Blume–Emery–Griffiths model on the lattice of coupled ladders, with J₁, J₁′, J₂, K₁, h and D

The infinite lattice of coupled ladders has sites (0,0), (3,0), repeated with periods (0,3) and (7,0), with metric R² = x² + y². Each site has a spin S = 0 or ±1, and H = Σ J SᵢSⱼ + Σ K Sᵢ²Sⱼ² + Σ D Sᵢ² − Σ h Sᵢ, counting each pair once, with couplings labelled by symmetry class.

class | R² | example | pairs per site
1 | 9 | (0,0) to (0,3) | 1
1′ | 9 | (0,0) to (3,0) | 1/2
2 | 16 | (−4,0) to (0,0) | 1/2

Bound the ground-state energy per site, E₀, for (J₁, J₁′, J₂, K₁, h, D) = (6, −5, 1, 3, 12, 2), (10, 5, 2, 10, 9, 1) and (6, −5, 5, 1, 4, 1).

With spatial averages M = ⟨S⟩, Q = ⟨S²⟩, C = ⟨SᵢSⱼ⟩ and X = ⟨Sᵢ²Sⱼ²⟩, the energy per site is E = J₁C₁ + (1/2)J₁′C₁′ + (1/2)J₂C₂ + K₁X₁ − hM + DQ. An inequality that holds in every state of a small cluster can be averaged over all the cluster's symmetry images. That makes it a linear constraint on these moments in any configuration, periodic or not. Below, a, b, c, … are the values on a cluster's sites, in order, and brackets give the classes of their pairs. Each step adds a constraint that the last optimum violates, and minimizes E again. The steps were picked from a wider search, with the final certificate known.

For (6, −5, 1, 3, 12, 2), E = −12M + 2Q + 6C₁ − (5/2)C₁′ + (1/2)C₂ + 3X₁. Term by term, E ≥ −21 at the moments (M, Q, C₁, C₁′, C₂, X₁) = (1, 0, −1, 1, −1, 0).
On the site a (0,0), the integer N = a has ⟨N⟩ = M and ⟨N²⟩ = Q, so N(N−1) ≥ 0 gives L₁ = −M + Q ≥ 0. It was −1 at the last optimum; now linear programming gives E ≥ −19 at (1, 1, −1, 1, −1, 0).
On (0,0), (0,3) [in class 1], (a+b−1)(a+b−2) ≥ 0 gives L₂ = 1 − 3M + Q + C₁ ≥ 0. It was −2; now E ≥ −11 at (1/3, 1, −1, 1, −1, 0).
On the sites of L₂, (a+b)(a+b−1) ≥ 0 gives L₃ = −M + Q + C₁ ≥ 0. It was −1/3; now E ≥ −10 at (1/2, 1, −1/2, 1, −1, 0).
On (−4,0), (0,0) [in class 2], (a+b)(a+b−1) ≥ 0 gives L₄ = −M + Q + C₂ ≥ 0. It was −1/2; now E ≥ −39/4 at (1/2, 1, −1/2, 1, −1/2, 0).
On the sites of L₂, −a² − b² + a²b² ≥ −1 in all 3² states, so L₅ = 1 − 2Q + X₁ ≥ 0. It was −1; now E ≥ −15/2 at (1/2, 1/2, 0, 1, 0, 0).
On (0,0), (3,0) [in class 1′], (a−b)(a−b−1) ≥ 0 gives L₆ = Q − C₁′ ≥ 0. It was −1/2; now E ≥ −27/4 at (1/2, 1, −1/2, 1, −1/2, 1).
On the sites of L₂, −a − b + a² + b² + ab − a²b² ≥ 0 in all 3² states, so L₇ = −2M + 2Q + C₁ − X₁ ≥ 0. It was −1/2; now E ≥ −25/4 at (1/2, 1/2, 0, 1/2, 0, 0).
The certificate is E + 25/4 = (9/4)L₂ + (11/4)L₃ + (1/2)L₄ + 4L₅ + (5/2)L₆ + L₇, in which no term is negative. From above, a search of periodic cells suggests S = +1 where x + 7y ≡ 0, 3 mod 14; otherwise S = 0 (4-site cell). Per cell SᵢSⱼ sums to 0 over 4, 1 over 2 and 0 over 2 pairs, which matches the optimum, so E₀ = −25/4.
Relative to the ordering energy (a uniformly random configuration’s energy minus this one’s), 8/3 + 25/4 = 107/12, the gap went 165%, 143%, 53%, 42%, 39%, 14%, 5.6%, 0, and dropping one constraint reopens it to 2.8% (L₃), 5.6% (L₄), 39% (L₅), 14% (L₆) or 5.6% (L₇). Dropping just L₂ costs nothing. The simpler choice of S = +1 everywhere has moments (1, 1, 1, 1, 1, 1), so the certificate's nonzero terms are L₃ = 1 and L₄ = 1, and it lies (11/4)·1 + (1/2)·1 = 13/4 above the lower bound.

For (10, 5, 2, 10, 9, 1), E = −9M + Q + 10C₁ + (5/2)C₁′ + C₂ + 10X₁. With L₁ to L₇, E ≥ −17/2 at (−1/2, 1/2, −1, −1, −1, 0).
On the sites of L₂, ab + a²b² ≥ 0 in all 3² states, so L₈ = C₁ + X₁ ≥ 0. It was −1; now E ≥ −13/2 at (1/2, 1/2, 0, −1, 0, 0).
On the sites of L₆, (a+b)(a+b−1) ≥ 0 gives L₉ = −M + Q + C₁′ ≥ 0. It was −1; now E ≥ −4 at (1/2, 1/2, 0, 0, 0, 0).
The certificate is E + 4 = (11/2)L₃ + L₄ + 4L₅ + (9/2)L₈ + (5/2)L₉ + (3/2)X₁. Take S = +1 where 2x + 7y ≡ 0, 13 mod 14; otherwise S = 0 (4-site cell). Per cell SᵢSⱼ sums to 0 over 4, 0 over 2 and 0 over 2 pairs, which matches the optimum, so E₀ = −4.
Relative to the ordering energy, 46/9 + 4 = 82/9, the gap went 49%, 27%, 0, and dropping one constraint reopens it to 11% (L₄), 24% (L₅), 49% (L₈) or 27% (L₉). Dropping just L₃ costs nothing. For general couplings the multipliers are (2h − J₁′ − J₂)/2 on L₃, J₂/2 on L₄, (h − D)/2 on L₅, (2J₁ + J₁′ + J₂ − 2h)/2 on L₈, J₁′/2 on L₉ and (2K₁ + h + D − 2J₁ − J₁′ − J₂)/2 on X₁. Varying h alone, the proof holds for 6 ≤ h ≤ 27/2. Below 6 the structure is beaten by S = −1 where 2x + 7y ≡ 0, 13 mod 14; otherwise S = +1 (4-site cell), with moments (0, 1, −1, −1, −1, 1).

For (6, −5, 5, 1, 4, 1), E = −4M + Q + 6C₁ − (5/2)C₁′ + (5/2)C₂ + X₁. With L₁ to L₉, E ≥ −9 at (0, 1, −1, 1, −1, 1).
The certificate is E + 9 = 4L₃ + (3/2)L₅ + 2(1 + C₁) + (5/2)(1 − C₁′) + (5/2)(1 + C₂) + (1/2)(1 − X₁). Take S = −1 where x + 7y ≡ 0, 3 mod 14; otherwise S = +1 (4-site cell). Per cell SᵢSⱼ sums to −4 over 4, 2 over 2 and −2 over 2 pairs, which matches the optimum, so E₀ = −9.
As M = −L₃ − (1/2)L₅ + (1 + C₁) − (1/2)(1 − X₁), any configuration within ε of E₀ has −ε ≤ M ≤ (1/2)ε.

The searches whose results were kept took 0.2 s.